Two-dimensional Li₂⁵⁺ at a bond length of 6, odd in x and z: a lower bound from the local energy, built term by term

An electron moves in the xz plane around two fixed nuclei on the z axis: A, of charge 3, at z = −3, and B, of charge 3, at z = 3. Its distances are a from A and b from B. E is the lowest level that is odd in x and z. In atomic units, without the constant Coulomb energy between A and B,
  H = −∇²/2 + V, with V = −3/a − 3/b.
A large variational calculation gives E ≈ −2.49880 (computed), and the continuum for this symmetry starts at 0. The task is to prove a lower bound without a basis set.

Use the elliptic coordinates λ = (a + b)/6 and μ = (a − b)/6, and let p = λ² − μ², so that λ ≥ 1, −1 ≤ μ ≤ 1 and V = −2λ/p. The lowest state is unique and has no nodes beyond those that its symmetry forces, so it is χ times a function of λ and μ that is even in μ, where χ = xz. As ∇²χ = 0, ∇²(χf) = χΔf, where Δf = ∇²f + 2∇χ·∇f/χ. Then
  |∇λ|² = (λ² − 1)/(9p), |∇μ|² = (1 − μ²)/(9p), ∇λ·∇μ = 0, Δλ = 5λ/(9p) − 2/(9λp), Δμ = 2/(9μp) − 5μ/(9p).

The local energy of φ = χ exp(−S) is
  W = Hφ/φ = V + ΔS/2 − |∇S|²/2.
For any state ψ of this form, integration by parts gives ⟨ψ|H − W|ψ⟩ = ∫|∇ψ − ψ∇φ/φ|²/2 ≥ 0, so E ≥ inf W (Barta's inequality). Here S must be finite inside the region. It may have cusps, but no kink across a line, which would add a delta function to W. W is concave in the coefficients of S, so optimizing them is a convex problem with one constraint for each configuration, and only a few constraints are active. Adding a multiple of f to S changes W at the rate Δf/2 − ∇S·∇f. It can raise the best bound by at most its coefficient times the sum of these rates, weighted by the active constraints' Lagrange multipliers. Limits are for ε → 0⁺. Where W diverges, the constraint is that its leading coefficient is not negative, and the rates are those of that coefficient. The rates use the printed coefficients. Multipliers and optimized values are only computed. The multipliers add up to 1, apart from those where W diverges, and negligible ones are left out. “Proved” means that W ≥ the bound, with its denominators cleared, was verified rigorously for all configurations by Bernstein subdivision. Proved bounds are rounded down, and the gaps and their percentages come from the bounds and E as printed.

Start with S = αλ, for which
  W = −α/(9λp) − α²(λ² − 1)/(18p) + (5α − 36)λ/(18p).
With α = 12, E ≥ −8 is proved, which leaves a gap of 5.5 to the computed E.
At the optimum, the active constraints are:
  (1) λ = 1/ε + 1, μ = 0 (far away, in the midplane): W → −α²/18, multiplier 1
  (2) λ = 1 + ε, μ = 1 (at B): εW → α/12 − 1, multiplier 16

Each new term comes from a scan of simple ones, with constants sized from the variational wave function. Every candidate in turn is added, with all the coefficients roughly optimized, and one is picked by how much of the gap it closes, with a penalty for a long Δf. The other candidates shown are sampled afterwards, favouring those that gain, but leaving out any that beat it or nearly tie. Pairs of the candidates shown are tried too, though some may be skipped. A pair is kept only if it looks clearly better than those tried that include the term picked and have no tiny coefficient. The search also tries dropping a term that it added earlier, or changing any constant in it. These tries are reported only when they are adopted.

Round 1. About 30 candidates are tried for a term βf, including these:
  f = λ/(1 + λ), Δf = −(2 − 2λ − 3λ²)/(9λ(1 + λ)²(λ² − μ²)).
  f = ln(2 + μ²), Δf = (6(1 − 2μ²)/(2 + μ²) + 4(μ⁴ − μ²)/(2 + μ²)²)/(9p).
  f = ln(λ² + μ²), Δf = 4(1 + 2λ² + 2μ²)/(9(λ² + μ²)²).
  f = ln(2 − μ²), Δf = (6(2μ² − 1)/(2 − μ²) + 4(μ⁴ − μ²)/(2 − μ²)²)/(9p).
  f = 1/λ², Δf = −2(1/λ⁴ + 2/λ²)/(9p).
  f = ln(0.5 + λ²), Δf = (6(2λ² − 1)/(0.5 + λ²) + 4(λ² − λ⁴)/(0.5 + λ²)²)/(9p).
With all the coefficients optimized again:
  f | rates at (1), (2) | weighted sum | best β | bound
  λ/(1 + λ) | 0, 0.021 | 0.34 | 3.8 | −6.8
  ln(2 + μ²) | 0, −0.056 | −0.90 | −7.7 | −2.7
  ln(λ² + μ²) | 0, 0 | 0 | no gain (meaning under about 1% of what is left to gain)
  ln(2 − μ²) | 0, 0.17 | 2.7 | 3.1 | −2.9
  1/λ² | 0, −0.17 | −2.7 | −0.49 | −6.9
  ln(0.5 + λ²) | 0, 0.11 | 1.8 | 1.9 | −6.8
Keep ln(2 + μ²), so that S = αλ + β ln(2 + μ²).
With β = −7.7 and α = 6.92, E ≥ −2.663 is proved, which leaves a gap of 0.16.
At the optimum, the active constraints are:
  (1) λ = 21, μ = 1 (on the axis, 60 from B): multiplier 0.52
  (2) λ = 1, μ = 0.89 (between A and B, 0.33 from B): multiplier 0.48
Constraint (1) lies on μ = 1, where
  W = −α²/18 − α/(9λ(λ² − 1)) − β/(9(λ² − 1)) + (5α − 36)λ/(18(λ² − 1)).

Round 2. About 25 candidates are tried for a term γf, including these:
  f = ln(0.5 + λ²).
  f = ln(λ), Δf = (4 − 1/λ²)/(9p).
  f = ln(λ² + μ²).
  f = ln(0.2 + μ²), Δf = (6(1 − 2μ²)/(0.2 + μ²) + 4(μ⁴ − μ²)/(0.2 + μ²)²)/(9p).
With all the coefficients optimized again:
  f | rates at (1), (2) | weighted sum | best γ | bound
  ln(0.5 + λ²) | −0.072, 1.1 | 0.49 | 1.1 | −2.518
  ln(λ) | −0.036, 0.80 | 0.37 | 0.65 | −2.515
  ln(λ² + μ²) | −0.072, 0.86 | 0.38 | 0.45 | −2.585
  ln(0.2 + μ²) | −0.00063, −0.14 | −0.068 | −0.28 | −2.646
Keep ln(λ), so that S = αλ + β ln(2 + μ²) + γ ln(λ).
With γ = 0.65, β = −7.4 and α = 6.452, E ≥ −2.5152 is proved, which leaves a gap of 0.016.
At the optimum, the active constraints are:
  (1) λ = 1.2, μ = 0.88 (0.96 from B): multiplier 0.83
  (2) λ = 1, μ = 0.88 (between A and B, 0.36 from B): multiplier 0.17
Constraint (2) lies on λ = 1, where
  W = (α + γ − 12)/(6(1 − μ²)) + 2β/(9(1 − μ²)(2 + μ²)) − 5βμ²/(9(1 − μ²)(2 + μ²)) + β/(9(2 + μ²)) − 2(β² + β)μ²/(9(2 + μ²)²).

Round 3. About 15 candidates are tried for a term δf, including these:
  f = ln(0.5 + λ² − μ²), Δf = (4(λ² − μ² − λ⁴ + μ⁴)/(0.5 + λ² − μ²)² − 12(1 − λ² − μ²)/(0.5 + λ² − μ²))/(9p).
  f = μ²/(3 + λ), Δf = (6(1 − 2μ²)/(3 + λ) + 2μ²/(λ(3 + λ)²) − 5λμ²/(3 + λ)² + 2μ²(λ² − 1)/(3 + λ)³)/(9p).
  f = ln(2 + λ² − μ²), Δf = (4(λ² − μ² − λ⁴ + μ⁴)/(2 + λ² − μ²)² − 12(1 − λ² − μ²)/(2 + λ² − μ²))/(9p).
  f = μ², Δf = 2(1 − 2μ²)/(3p).
  f = ln(0.2 + μ²).
  f = ln(λ² + μ²).
The rates are left out, because not all their weighted sums are reliable.
With all the coefficients optimized again:
  f | best δ | bound
  ln(0.5 + λ² − μ²) | −0.0067 | −2.5141
  μ²/(3 + λ) | 0.53 | −2.5122
  ln(2 + λ² − μ²) | −0.082 | −2.5132
  μ² | 0.30 | −2.5091
  ln(0.2 + μ²) | −0.25 | −2.5052
  ln(λ² + μ²) | −0.051 | −2.5145
Keep ln(0.2 + μ²), so that S = αλ + β ln(2 + μ²) + γ ln(λ) + δ ln(0.2 + μ²).
With δ = −0.26, γ = 0.64, β = −6.722 and α = 6.446, E ≥ −2.5053 is proved, which leaves a gap of 0.0065.
At the optimum, the active constraints are:
  (1) λ = 1.2, μ = 1 (on the axis, 0.60 from B): multiplier 0.36
  (2) λ = 1.202, μ = 0.79 (1.2 from B): multiplier 0.35
  (3) λ = 1, μ = 0.79 (between A and B, 0.63 from B): multiplier 0.29

Round 4. About 13 candidates are tried for a term ηf, including these:
  f = μ⁶, Δf = 2(7μ⁴ − 10μ⁶)/(3p).
  f = ln(1 + λ + μ) + ln(1 + λ − μ), Δf = (−2/(λ(1 + λ + μ)) + 2/(μ(1 + λ + μ)) + 5(λ − μ)/(1 + λ + μ) + (μ² − λ²)/(1 + λ + μ)² − 2/(λ(1 + λ − μ)) − 2/(μ(1 + λ − μ)) + 5(λ + μ)/(1 + λ − μ) + (μ² − λ²)/(1 + λ − μ)²)/(9p).
  f = μ²/(0.5 + λ), Δf = (6(1 − 2μ²)/(0.5 + λ) + 2μ²/(λ(0.5 + λ)²) − 5λμ²/(0.5 + λ)² + 2μ²(λ² − 1)/(0.5 + λ)³)/(9p).
  f = ln(1.3 − μ²), Δf = (6(2μ² − 1)/(1.3 − μ²) + 4(μ⁴ − μ²)/(1.3 − μ²)²)/(9p).
With all the coefficients optimized again:
  f | rates at (1), (2), (3) | weighted sum | best η | bound
  μ⁶ | −2.3, 0.55, 1.2 | −0.29 | −0.014 | −2.5013
  ln(1 + λ + μ) + ln(1 + λ − μ) | −0.108, −0.216, 0.342 | −0.015 | no gain
  μ²/(0.5 + λ) | −0.34, 0.19, 0.26 | 0.020 | no gain
  ln(1.3 − μ²) | 2.5, −0.53, −1.2 | 0.37 | 0.014 | −2.5009
Keep ln(1.3 − μ²), so that S = αλ + β ln(2 + μ²) + γ ln(λ) + δ ln(0.2 + μ²) + η ln(1.3 − μ²).
With η = 0.014, δ = −0.374, γ = 0.64, β = −6.32 and α = 6.439, E ≥ −2.5011 is proved, which leaves a gap of 0.0023.

So far, S = 6.439λ − 6.32 ln(2 + μ²) + 0.64 ln(λ) − 0.374 ln(0.2 + μ²) + 0.014 ln(1.3 − μ²)
gives E ≥ −2.5011. The gap is 0.042% of the first one, and 0.092% of the binding energy. Optimized, all the terms give −2.5009, and leaving out one that was added earlier would give:
  without ln(2 + μ²): −2.74
  without ln(λ): −2.641
  without ln(0.2 + μ²): −2.5123

The search went further. Those steps are left out, as each gained little or was not proved, but they did lead to a better bound. The best one proved is E ≥ −2.50085, which leaves a gap of 0.0021, and comes from
  S = 6.4385λ − 6.303 ln(2 + μ²) + 0.64 ln(λ) − 0.375 ln(0.2 + μ²) + 0.019 ln(1.3 − μ²) − 0.0016 ln(1.1 − μ²).